Quantum bond vibrations in a C₁₆H₁₂ skeleton with two six-membered rings and one eight-membered ring

In a Su–Schrieffer–Heeger model without Coulomb terms, 16 π electrons in all, each of spin ½, move on 16 carbon atoms, bonded along 1–2–3–4–5–6–7–8–9–10–11–12–1, 4–9, 6–16–15–14–13–7. The one-electron matrix h has −t on each of the 18 bonds, and each t is the coordinate of its own untruncated oscillator, with the potential (t − 1)²/κ and the quantum ω. In units of an unstrained bond's hopping, κ = 0.6 and ω = 0.1. Enclose the ground energy E, counted from the free oscillators' zero-point energy.

Bounds are rounded outwards (lower ones down, upper ones up), and both terms of a bond's energy are rounded so as to lower it. The tables' gaps come from the printed numbers.

At t = 1, det(x + h) = (x − 2)(x + 2)(x² − x − 1)(x² + x − 1)(x⁵ − x⁴ − 5x³ + 2x² + 5x − 1)(x⁵ + x⁴ − 5x³ − 2x² + 5x + 1). The occupied Hückel levels are −2.404, −2.000, −1.618, −1.543, −1.210, −1.157, −0.618, −0.193, which give −21.486. A Lewis structure that doubles 1–12, 2–3, 4–5, 6–16, 7–13, 8–9, 10–11, 14–15, at t = 1.6, gives E ≤ −8·2.6 = −20.8.

At any geometry the electrons' energy is at least −tr|X|, with X = h − μ, and tr|X| ≤ tr(A + XA⁻¹X)/2 for every matrix A > 0. That is quadratic in the t's, so H lies above a set of softened harmonic oscillators. For μ = 0 and a diagonal A, each atom adds −A/2. A bond gains −ct², with c the mean of 1/A on its two atoms, and its ground energy is −c/(1 − κc) + (ω/2)(√(1 − κc) − 1).
A = 2.1, as in McClelland's bound, gives E ≥ −16·1.05 − 18(0.6667 + 0.0078) = −28.941. Better, take A = 2 on the twelve atoms with two bonds and 2.4 on the four atoms with three bonds:
eight bonds of type 2–2: c = 1/2, 1 − κc = 7/10, energy −0.7143 − 0.0082
eight bonds of type 2–3: c = 11/24, 1 − κc = 29/40, energy −0.6322 − 0.0075
two bonds of type 3–3: c = 5/12, 1 − κc = 3/4, energy −0.5556 − 0.0067
So E ≥ −(12·2 + 4·2.4)/2 − 8·0.7225 − 8·0.6397 − 2·0.5623 = −28.8222.

From above, relaxing the bonds to t = 1 + κp, with p the bond order, moves the levels to −3.22, −2.71, −2.22, −2.12, −1.67, −1.53, −0.90, −0.47, at an elastic cost of 4.133. From the unrounded levels, that determinant gives E ≤ −25.563, and mixing in states with one phonon and one electron–hole pair gives E ≤ −25.614 (30 ms). The unrounded levels' HOMO–LUMO gap goes from 0.385 to 0.949. The tables give upper minus lower bound relative to the upper bound's gain over Hückel, here 4.128. The choice A = |X|, with μ at the Fermi level, makes the inequality exact at one geometry. At the relaxed one its diagonal is 1.76, 1.79, 1.72, 2.09, 1.72, 2.13, 2.13, 1.72, 2.09, 1.72, 1.79, 1.76, 1.79, 1.85, 1.85, 1.79. The first two rows are worked above, and each later bound is a separate certificate with a full matrix A.
A | E ≥ | gap
a number | −28.941 | 81%
by number of bonds | −28.8222 | 78%
|X| with every t ≈ 1.36 | no bound: the oscillators are unstable | undefined
|X| at the relaxed geometry | −25.801 | 4.5%
optimized (8 ms) | −25.797 | 4.4%

At the relaxed geometry the comparison potential touches the true one and is convex, so for classical nuclei that geometry is the global minimum (to 10⁻⁶ in energy). The optimized A leaves frequencies of 0.52 to 0.86 times ω. Against the determinant it loses 0.234, 1.5% of that in the potential's minimum and 98.5% in zero-point energy, while the phonon admixture gains 0.051. Uncertified:
bonds | Hückel p | relaxed t | mean t in the lower bound
1–2, 11–12 | 0.48 | 1.24 | 1.25
1–12 | 0.77 | 1.51 | 1.48
2–3, 10–11 | 0.80 | 1.51 | 1.49
3–4, 9–10 | 0.40 | 1.21 | 1.22
4–5, 8–9 | 0.70 | 1.44 | 1.43
4–9 | 0.48 | 1.29 | 1.28
5–6, 7–8 | 0.52 | 1.30 | 1.31
6–7 | 0.52 | 1.33 | 1.32
6–16, 7–13 | 0.58 | 1.34 | 1.33
13–14, 15–16 | 0.70 | 1.43 | 1.43
14–15 | 0.62 | 1.36 | 1.36

one change | range of relaxed t | E ≥, relaxed A | E ≥, optimized A | E ≤ | gap
ω = 0.03 | as above | −25.635 | −25.635 | −25.579 | 1.4%
ω = 0.3 | as above | −26.275 | −26.244 | −25.702 | 13%
ω = 0.5 | as above | −26.750 | −26.668 | −25.777 | 21%
ω = 1 | as above | −27.936 | −27.649 | −25.927 | 39%
κ = 0.1 | 1.04 to 1.08 | −22.212 | −22.211 | −22.168 | 6.3%
κ = 0.2 | 1.08 to 1.16 | −22.933 | −22.931 | −22.853 | 5.7%
κ = 0.3 | 1.11 to 1.25 | −23.652 | −23.649 | −23.540 | 5.3%
κ = 1.2 | 1.36 to 2.08 | −30.111 | −30.106 | −29.820 | 3.4%
κ = 1.5 | 1.42 to 2.37 | −32.280 | −32.275 | −31.950 | 3.1%